An image state outside a metal in a pressing field

The image charge is 1, and its plane lies β = 1 behind the wall, so v = 0.25/(z + 1). In atomic units H = −½ d²/dz² + V on the continuum z > 0, with a hard wall at 0 and V = −v + 0.01z. Enclose E, the lowest level.

Bounds are rounded outwards (lower ones down, upper ones up), and coefficients so as to lower each tangent and raise the parabola. Gaps and percentages come from the printed numbers.

Near 0, v ≈ 0.25 − 0.25z, and far out v ≈ 0.25/z − 0.25/z². Since V ≥ −0.25/z, the Coulomb level with no nodes, n = 1, gives E ≥ −0.25²/(2·1²) = −1/32. V is convex in 1/z, so it lies above its tangent at z = 3.5, 0.05765 − 0.2738/z. Hence E ≥ 0.05765 − 0.2738²/(2·1²) ≥ 0.02016. V is concave in z², so it lies below the parabola −0.03123 + 0.001587z² that touches at z = 5.2. Its frequency is ω = √0.003174, so E ≤ −0.03123 + 1.5ω ≤ 0.05328.

The positive function ψ = z (z + 9.9)^(6.435) exp(−0.735z) has
  Hψ/ψ = V − 0.2701125 + 0.085/z + 5.379725/(z + 9.9) − 17.4871125/(z + 9.9)².
Interval arithmetic shows that this exceeds 0.0372 everywhere, so by Barta's theorem E does too.
Some values, each from the unrounded v:
z | z·v | V | tangent | parabola | Hψ/ψ
0.1 | 0.0227 | −0.226 | −2.68 | −0.0312 | 0.717
0.5 | 0.0833 | −0.162 | −0.490 | −0.0308 | 0.0938
1 | 0.125 | −0.115 | −0.216 | −0.0296 | 0.0463
2 | 0.167 | −0.0633 | −0.0793 | −0.0249 | 0.0376
4 | 0.200 | −0.0100 | −0.0108 | −0.00584 | 0.0377
5 | 0.208 | 0.00833 | 0.00289 | 0.00845 | 0.0375
7 | 0.219 | 0.0388 | 0.0185 | 0.0465 | 0.0379
10 | 0.227 | 0.0773 | 0.0303 | 0.127 | 0.0418
20 | 0.238 | 0.188 | 0.0440 | 0.604 | 0.0826

Temple's E ≥ ⟨H⟩ − variance/(ρ − ⟨H⟩) needs a floor ρ under all but one level. The tangent at z = 6.7, with n = 2, gives 0.1297 − 0.6382²/(2·2²) ≥ 0.0787. That is used as ρ. The trial φ = z (1 + 0.43z)exp(−0.43z) has Hφ = z (0.27735 − 0.0397535z)exp(−0.43z) + Vφ, so ⟨H⟩ ≈ 0.039621 − 0.050278 + 0.049834 = 0.039177, the first term being kinetic, with variance 6.78e-5. Subtracting 6.78e-5/0.0395 gives E ≥ 0.0374.

Lehmann's and Ritz's bounds from z (1 + αz)exp(−αz), with a geometric sequence of α chosen afresh in each row. The moments (uncertified) are Ritz's, and the variance is that of the mixture with the highest Temple bound. Gaps are relative to the last ⟨v⟩.
functions | first α | ratio | ⟨z⟩ | ⟨v⟩ | variance | lower | upper | gap/⟨v⟩ | seconds, given the α
1 | 0.43 | – | 4.98 | 0.0503 | 6.8e-5 | 0.0374 | 0.0392 | 0.035 | 0.01
2 | 0.33 | 1.2 | 4.72 | 0.0518 | 2.4e-5 | 0.03813 | 0.03870 | 0.011 | 0.01
3 | 0.54 | 1.3 | 4.73 | 0.0515 | 3.6e-6 | 0.038522 | 0.038611 | 0.0017 | 0.02
5 | 0.4 | 1.3 | 4.72 | 0.0515 | 3.0e-7 | 0.0385883 | 0.0385957 | 1.4e-4 | 0.02
8 | 0.5 | 1.2 | 4.72 | 0.0515 | 2.5e-9 | 0.038594991 | 0.038595055 | 1.2e-6 | 0.03

So 0.038594991 ≤ E ≤ 0.038595055. Half of the variance comes from z < 11 with one function, and from z < 12 with 8. Relative to ⟨v⟩, the earlier lower bounds fall short of the best upper one by 136% (Coulomb), 36% (tangent) and 2.7% (Barta).

Varying the pressing field:
the pressing field | tangent | parabola | lower | upper
0.0035 | −0.00509 | 0.01605 | 0.004669 | 0.004670
0.007 | 0.00909 | 0.03726 | 0.023868 | 0.023869
0.01 | 0.02016 | 0.05328 | 0.038594 | 0.038596
0.014 | 0.03392 | 0.07288 | 0.056660 | 0.056661
0.028 | 0.076 | 0.13216 | 0.111672 | 0.111673